Concavity in a coupling for the spin-1 XXZ model on a star with three arms

The bonds ⟨ij⟩ are 1–2, 1–3, 1–4. H = Σ J [SᵢˣSⱼˣ + SᵢʸSⱼʸ + Δ SᵢᶻSⱼᶻ], in the sector whose total Sᶻ is N below its maximum. Bound the lowest eigenvalue E(Δ) over the whole range given, and at its midpoint the ground-state mean O of dH/dΔ, which is Σ J SᵢᶻSⱼᶻ.
  (a) N = 4; J = 2; 1 ≤ Δ ≤ 3
  (b) N = 4; J = 2; 0 ≤ Δ ≤ 2
  (c) N = 4; J = 2; −3 ≤ Δ ≤ −1
  (d) N = 4; J = 2; −5/2 ≤ Δ ≤ 3/2

Bounds are rounded outwards (lower ones down, upper ones up). Percentages come from the rounded numbers as printed.

(a) Turn site 1 by π about z, which reverses the sign of the transverse terms (Marshall). Label each site by its number m of steps down from Sᶻ = 1, and write each coefficient as ψ times the root of the product of the binomial coefficients C(2, m). No off-diagonal element is positive, so by Perron–Frobenius some ground state is nonnegative and has every symmetry. Up to the site permutations (2 3 4) and (2 3), and flipping all spins, the amplitudes (with their weights) are ψ₁ on 2200 (6), ψ₂ on 2110 (24), ψ₃ on 1210 (24), ψ₄ on 1111 (16). The weight w counts the configurations that share an amplitude, times that product. H is symmetric for the squared norm Σ wψ², and ⟨H⟩ = Σ wψ(Hψ)/Σ wψ². On the amplitudes, H acts as
  (Hψ)₁ = −2Δψ₁ − 8ψ₃
  (Hψ)₂ = −2Δψ₂ − 4ψ₃ − 4ψ₄
  (Hψ)₃ = −2ψ₁ − 4ψ₂
  (Hψ)₄ = −6ψ₂

For any positive ψ, the lowest level is a weighted average of the entry-by-entry ratios Hψ/ψ, as the overlap of ψ with that nonnegative ground state shows. So the least ratio is a lower bound (Barta). Barta's bound at the two ends:
  at Δ = 1, ψ = (4, 4, 3, 3) gives Hψ = (−32, −32, −24, −24) and E ≥ −8
  at Δ = 3, ψ = (51, 51, 29, 29) gives Hψ = (−538, −538, −306, −306) and E ≥ −306/29 ≥ −10.56
A minimum of linear functions is concave, so in between E lies above the chord through these bounds: E ≥ −6.72 − 1.28Δ.

The trial state (14, 14, 9, 9) gives
  E ≤ [−6048 − 24192 − 18144 − 12096 + (−2352 − 9408)Δ]/(1176 + 4704 + 1944 + 1296) = (−60480 − 11760Δ)/9120,
so −9.280 ≤ E(2) ≤ −9.21. The midpoint's ground state is a trial state at both ends, so E(midpoint ± s) ≤ E(midpoint) ± sO. Thus (−10.56 + 9.21) ≤ O ≤ (−9.21 + 8), or −1.350 ≤ O ≤ −1.210. Numerically (uncertified) E(2) ≈ −9.211 and O ≈ −1.277, so the range is 11% of |O|.

(b) Now
  (Hψ)₁ = −2Δψ₁ − 8ψ₃
  (Hψ)₂ = −2Δψ₂ − 4ψ₃ − 4ψ₄
  (Hψ)₃ = −2ψ₁ − 4ψ₂
  (Hψ)₄ = −6ψ₂

Barta's bound at the two ends:
  at Δ = 0, ψ = (15, 15, 13, 13) gives Hψ = (−104, −104, −90, −90) and E ≥ −104/15 ≥ −6.94
  at Δ = 2, ψ = (43, 43, 28, 28) gives Hψ = (−396, −396, −258, −258) and E ≥ −129/14 ≥ −9.22
The chord gives E ≥ −6.94 − 1.14Δ.

The trial state (4, 4, 3, 3) gives
  E ≤ [−576 − 2304 − 1728 − 1152 + (−192 − 768)Δ]/(96 + 384 + 216 + 144) = (−5760 − 960Δ)/840,
so −8.080 ≤ E(1) ≤ −8. The ends then give (−9.22 + 8) ≤ O ≤ (−8 + 6.94), or −1.220 ≤ O ≤ −1.060. Numerically E(1) ≈ −8.000 and O ≈ −1.143, so the range is 14% of |O|.

(c) Now
  (Hψ)₁ = −2Δψ₁ − 8ψ₃
  (Hψ)₂ = −2Δψ₂ − 4ψ₃ − 4ψ₄
  (Hψ)₃ = −2ψ₁ − 4ψ₂
  (Hψ)₄ = −6ψ₂

Barta's bound at the two ends:
  at Δ = −3, ψ = (22, 22, 29, 29) gives Hψ = (−100, −100, −132, −132) and E ≥ −132/29 ≥ −4.56
  at Δ = −1, ψ = (1, 1, 1, 1) gives Hψ = (−6, −6, −6, −6) and E ≥ −6
The chord gives E ≥ −6.72 − 0.72Δ.

The trial state (13, 13, 15, 15) gives
  E ≤ [−9360 − 37440 − 28080 − 18720 + (−2028 − 8112)Δ]/(1014 + 4056 + 5400 + 3600) = (−93600 − 10140Δ)/14070,
so −5.280 ≤ E(−2) ≤ −5.21. The ends then give (−6 + 5.21) ≤ O ≤ (−5.21 + 4.56), or −0.790 ≤ O ≤ −0.650. Numerically E(−2) ≈ −5.211 and O ≈ −0.723, so the range is 19% of |O|.

(d) Now
  (Hψ)₁ = −2Δψ₁ − 8ψ₃
  (Hψ)₂ = −2Δψ₂ − 4ψ₃ − 4ψ₄
  (Hψ)₃ = −2ψ₁ − 4ψ₂
  (Hψ)₄ = −6ψ₂

Barta's bound at the two ends:
  at Δ = −5/2, ψ = (30, 30, 37, 37) gives Hψ = (−146, −146, −180, −180) and E ≥ −73/15 ≥ −4.87
  at Δ = 3/2, ψ = (53, 53, 37, 37) gives Hψ = (−455, −455, −318, −318) and E ≥ −318/37 ≥ −8.60
The chord gives E ≥ −7.20125 − 0.9325Δ.

The trial state (14, 14, 13, 13) gives
  E ≤ [−8736 − 34944 − 26208 − 17472 + (−2352 − 9408)Δ]/(1176 + 4704 + 4056 + 2704) = (−87360 − 11760Δ)/12640,
so −6.735 ≤ E(−1/2) ≤ −6.44. The ends then give (−8.6 + 6.44)/2 ≤ O ≤ (−6.44 + 4.87)/2, or −1.080 ≤ O ≤ −0.785. Numerically E(−1/2) ≈ −6.446 and O ≈ −0.928, so the range is 32% of |O|.